A particle on a graph of six sites and eight bonds with four leads

A particle hops with amplitude −1 along the bonds 1–2, 1–3, 2–3, 2–4, 3–4, 3–5, 3–6, 5–6, and along semi-infinite chains: one at site 3, two at site 4 and one at site 6. The graph's sites have energies ε, and the chains' sites 0. Is the bottom of the spectrum, E₀, a bound state below the band edge −2?
  (a) ε = (0, 0, 0, 0, 0, 0)
  (b) ε = (0, 0, 0, 1, 1, 0)
  (c) ε = (1, 1, 0, 0, 1, 0)
  (d) ε = (1, 1, 2, 0, 2, 0)

Bounds are rounded outwards (lower ones down, upper ones up). Percentages come from the rounded numbers as printed.

(a) No hopping is positive, so for any positive ψ, H minus the ratios Hψ/ψ is a sum of squares. The least ratio is therefore a lower bound, even if ψ is not normalizable. Let ψ change by a factor x with each step out along a chain, where the ratio is then −x − 1/x. With x = 4/11 and ψ = (13, 17, 25, 17, 12, 13), Hψ on the graph is
  −17 − 25 = −42, −13 − 25 − 17 = −55, −13 − 17 − 17 − 12 − 13 − 100/11 = −892/11, −17 − 25 − 136/11 = −598/11, −25 − 13 = −38, −25 − 12 − 52/11 = −459/11
The least ratio is −892/275 there and −137/44 outside, so E₀ ≥ −892/275 ≥ −3.2437.

For an upper bound, take x = 1/3 and ψ = (3, 4, 6, 4, 3, 3). A chain at site i has the amplitudes ψᵢx, ψᵢx², …, which add ψᵢ²x²/(1 − x²) to the squared norm and −2ψᵢ²x/(1 − x²) to the energy. Over the chains Σψᵢ² = 77, so ⟨H⟩ = [−2(12 + 18 + 24 + 16 + 24 + 18 + 18 + 9) − 77·(3/4)]/[95 + 77·(1/8)] = −2686/837 ≤ −3.2090. As that is below −2, the particle binds.

Hence −3.2437 ≤ E₀ ≤ −3.2090, a gap of 2.9% of the trial state's binding energy (3.209 − 2 = 1.209). Numerically (uncertified) E₀ ≈ −3.2117, so the lower bound has 92% of the slack.

(b) With x = 3/8 and ψ = (16, 20, 29, 15, 11, 15), Hψ is
  −20 − 29 = −49, −16 − 29 − 15 = −60, −16 − 20 − 15 − 11 − 15 − 87/8 = −703/8, 15 − 20 − 29 − 45/4 = −181/4, 11 − 29 − 15 = −33, −29 − 11 − 45/8 = −365/8
The least ratio is −49/16 there and −73/24 outside, so E₀ ≥ −49/16 = −3.0625.

For an upper bound, take x = 3/8 and ψ = (3, 4, 6, 3, 2, 3). Over the chains Σψᵢ² = 63, so ⟨H⟩ = [−2(12 + 18 + 24 + 12 + 18 + 12 + 18 + 6) + 9 + 4 − 63·(48/55)]/[83 + 63·(9/55)] ≤ −3.0220. As that is below −2, the particle binds.

Hence −3.0625 ≤ E₀ ≤ −3.0220, a gap of 4.0% of the trial state's binding energy (3.022 − 2 = 1.022). Numerically E₀ ≈ −3.0281, so the lower bound has 85% of the slack.

(c) With x = 2/5 and ψ = (9, 12, 23, 16, 9, 13), Hψ is
  9 − 12 − 23 = −26, 12 − 9 − 23 − 16 = −36, −9 − 12 − 16 − 9 − 13 − 46/5 = −341/5, −12 − 23 − 64/5 = −239/5, 9 − 23 − 13 = −27, −23 − 9 − 26/5 = −186/5
The least ratio is −3 there and −29/10 outside, so E₀ ≥ −3.

For an upper bound, take x = 2/5 and ψ = (3, 4, 7, 5, 3, 4). Over the chains Σψᵢ² = 115, so ⟨H⟩ = [−2(12 + 21 + 28 + 20 + 35 + 21 + 28 + 12) + 9 + 16 + 9 − 115·(20/21)]/[124 + 115·(4/21)] = −2255/766 ≤ −2.9438. As that is below −2, the particle binds.

Hence −3 ≤ E₀ ≤ −2.9438, a gap of 6.0% of the trial state's binding energy (2.9438 − 2 = 0.9438). Numerically E₀ ≈ −2.9491, so the lower bound has 91% of the slack.

(d) With x = 6/11 and ψ = (11, 17, 20, 27, 8, 15), Hψ is
  11 − 17 − 20 = −26, 17 − 11 − 20 − 27 = −41, 40 − 11 − 17 − 27 − 8 − 15 − 120/11 = −538/11, −17 − 20 − 324/11 = −731/11, 16 − 20 − 15 = −19, −20 − 8 − 90/11 = −398/11
The least ratio is −731/297 there and −157/66 outside, so E₀ ≥ −731/297 ≥ −2.4613.

For an upper bound, take x = 1/2 and ψ = (3, 5, 6, 8, 2, 4). Over the chains Σψᵢ² = 180, so ⟨H⟩ = [−2(15 + 18 + 30 + 40 + 48 + 12 + 24 + 8) + 9 + 25 + 72 + 8 − 180·(4/3)]/[154 + 180·(1/3)] = −258/107 ≤ −2.4112. As that is below −2, the particle binds.

Hence −2.4613 ≤ E₀ ≤ −2.4112, a gap of 12% of the trial state's binding energy (2.4112 − 2 = 0.4112). Numerically E₀ ≈ −2.4169, so the lower bound has 89% of the slack.